Sums of squares for a spin-½ chain with XXX, YZY and X terms

Each site n ∈ ℤ has a spin ½, with Pauli matrices Xₙ, Yₙ, Zₙ, and

H = Σₙ [XₙXₙ₊₁Xₙ₊₂ − 2 YₙZₙ₊₁Yₙ₊₂ − Xₙ].

Bound the ground-state energy per site, e, by writing H as a constant plus squares.

Bounds are rounded outwards (lower ones down, upper ones up), but values after ≈ are rounded to the nearest. Gaps come from the printed numbers.

Term by term, e ≥ −4. Anticommuting terms do better: (X₁X₂X₃ − 2Y₁Z₂Y₃)² = 5, which leaves −X₁, so e ≥ −1 − √5 ≥ −3.237.

A square A†A has a nonnegative mean, and a Pauli string's lies in [−1, 1]. Write ≃ for equality once summed over translates.
A = 7 − X₁ − X₂ − X₃ + 3X₁X₂X₃ − 6Y₁Z₂Y₃ has A†A = 97 − 14X₁ − 14X₂ − 14X₃ − 4X₁X₂ − 4X₂X₃ − 4X₁X₃ + 42X₁X₂X₃ − 84Y₁Z₂Y₃ ≃ 97 − 42X₁ − 8X₁X₂ − 4X₁X₃ + 42X₁X₂X₃ − 84Y₁Z₂Y₃.
The summand of H is then ≃ (1/42) A†A − 97/42 + (4/21) X₁X₂ + (2/21) X₁X₃, so e ≥ −97/42 − 4/21 − 2/21 = −109/42 ≈ −2.5952.

A better choice:
B = 5 − X₁ − X₂ − X₃ + 2X₁X₂X₃ − 4Y₁Z₂Y₃ has B†B = 48 − 10X₁ − 10X₂ − 10X₃ − 2X₁X₂ − 2X₂X₃ − 2X₁X₃ + 20X₁X₂X₃ − 40Y₁Z₂Y₃ ≃ 48 − 30X₁ − 4X₁X₂ − 2X₁X₃ + 20X₁X₂X₃ − 40Y₁Z₂Y₃.
C = 8 − X₃ + 2X₂X₃ + X₁X₃ + 3X₁X₂X₃ − 7Y₃Z₄Y₅ has C†C = 128 + 10X₁ + 2X₂ − 16X₃ − 2X₁X₂ + 32X₂X₃ + 16X₁X₃ + 48X₁X₂X₃ − 112Y₃Z₄Y₅ ≃ 128 − 4X₁ + 30X₁X₂ + 16X₁X₃ + 48X₁X₂X₃ − 112Y₁Z₂Y₃.
D = 2 + X₁X₂X₃ − Y₁Z₂Y₃ − Y₃Z₄Y₅ has D†D = 7 + 4X₁X₂X₃ − 4Y₁Z₂Y₃ − 4Y₃Z₄Y₅ + 2Y₁Z₂Z₄Y₅ ≃ 7 + 4X₁X₂X₃ − 8Y₁Z₂Y₃ + 2Y₁Z₂Z₄Y₅.
E = X₁Z₂ + iY₂X₃ − iZ₁Y₃ has E†E = 3 + 2X₁X₂X₃ − 2Y₁Z₂Y₃.
The summand of H is then ≃ (15/458) B†B + (1/229) C†C + (15/916) D†D + (8/229) E†E − 2153/916 − (1/229) X₁X₃ − (15/458) Y₁Z₂Z₄Y₅, so e ≥ −2153/916 − 1/229 − 15/458 = −2187/916 ≈ −2.3876.

Matrix-product states of bond dimension χ give e ≤ −1.678 (χ = 2), −2.079 (χ = 4), −2.137 (χ = 8) and −2.174 (χ = 16 to 32). From its unrounded means, the best has ⟨B†B⟩ = 3.1, ⟨C†C⟩ = 14.5, ⟨D†D⟩ = 0.76 and ⟨E†E⟩ = 0.785. With their weights these contribute 0.102 + 0.063 + 0.012 + 0.027 = 0.204 to its excess of about 0.214 over −2187/916, and the leftover strings the rest. The best product state found has −1.333, which puts the correlation energy at about 0.841. Gaps to −2.174 below are fractions of that.

A semidefinite program finds the best squares built from all strings, of limited length, in a window of sites, with leftover terms of H bounded by their size:

most factors | most sites spanned | window | strings | e ≥ | gap | time
1 | 1 | 4 | 13 | −4 | 217% | 0.02 s
1 | 1 | 12 | 37 | −4 | 217% | 0.02 s
2 | 2 | 4 | 40 | −3.064 | 106% | 0.02 s
2 | 2 | 10 | 112 | −2.683 | 61% | 0.06 s
2 | 3 | 6 | 100 | −2.338 | 20% | 0.04 s
3 | 3 | 4 | 112 | −2.358 | 22% | 0.04 s
3 | 3 | 6 | 208 | −2.338 | 20% | 0.1 s
2 | 3 | 10 | 184 | −2.300 | 15% | 0.1 s
3 | 3 | 8 | 304 | −2.230 | 6.7% | 0.7 s
3 | 3 | 12 | 496 | −2.220 | 5.5% | 4 s
3 | 4 | 6 | 397 | −2.338 | 20% | 0.4 s
4 | 4 | 6 | 640 | −2.338 | 20% | 2 s

So −2.220 ≤ e ≤ −2.174. The lower bound comes from the row (3, 3, 12), by a separate certificate that is not printed. The row (2, 3, 10) falls from −2.300 to −2.325 when the squares may not use YₙYₙ₊₁ anywhere, −2.323 without YₙXₙ₊₂, −2.323 without XₙYₙ₊₂, −2.317 without XₙZₙ₊₁, −2.317 without ZₙXₙ₊₁, −2.311 without YₙXₙ₊₁, −2.311 without XₙYₙ₊₁ and −2.308 without ZₙZₙ₊₁. Other strings, which it uses no more than these, were not tested.

uncertified mean | best row's optimum | trial state
XₙXₙ₊₁Xₙ₊₂ | −0.364 | −0.204
YₙZₙ₊₁Yₙ₊₂ | 0.839 | 0.903
Xₙ | 0.176 | 0.164
XₙXₙ₊₁ | −0.122 | −0.059
XₙXₙ₊₂ | −0.056 | −0.006
YₙZₙ₊₁Zₙ₊₃Yₙ₊₄ | 0.860 | 0.903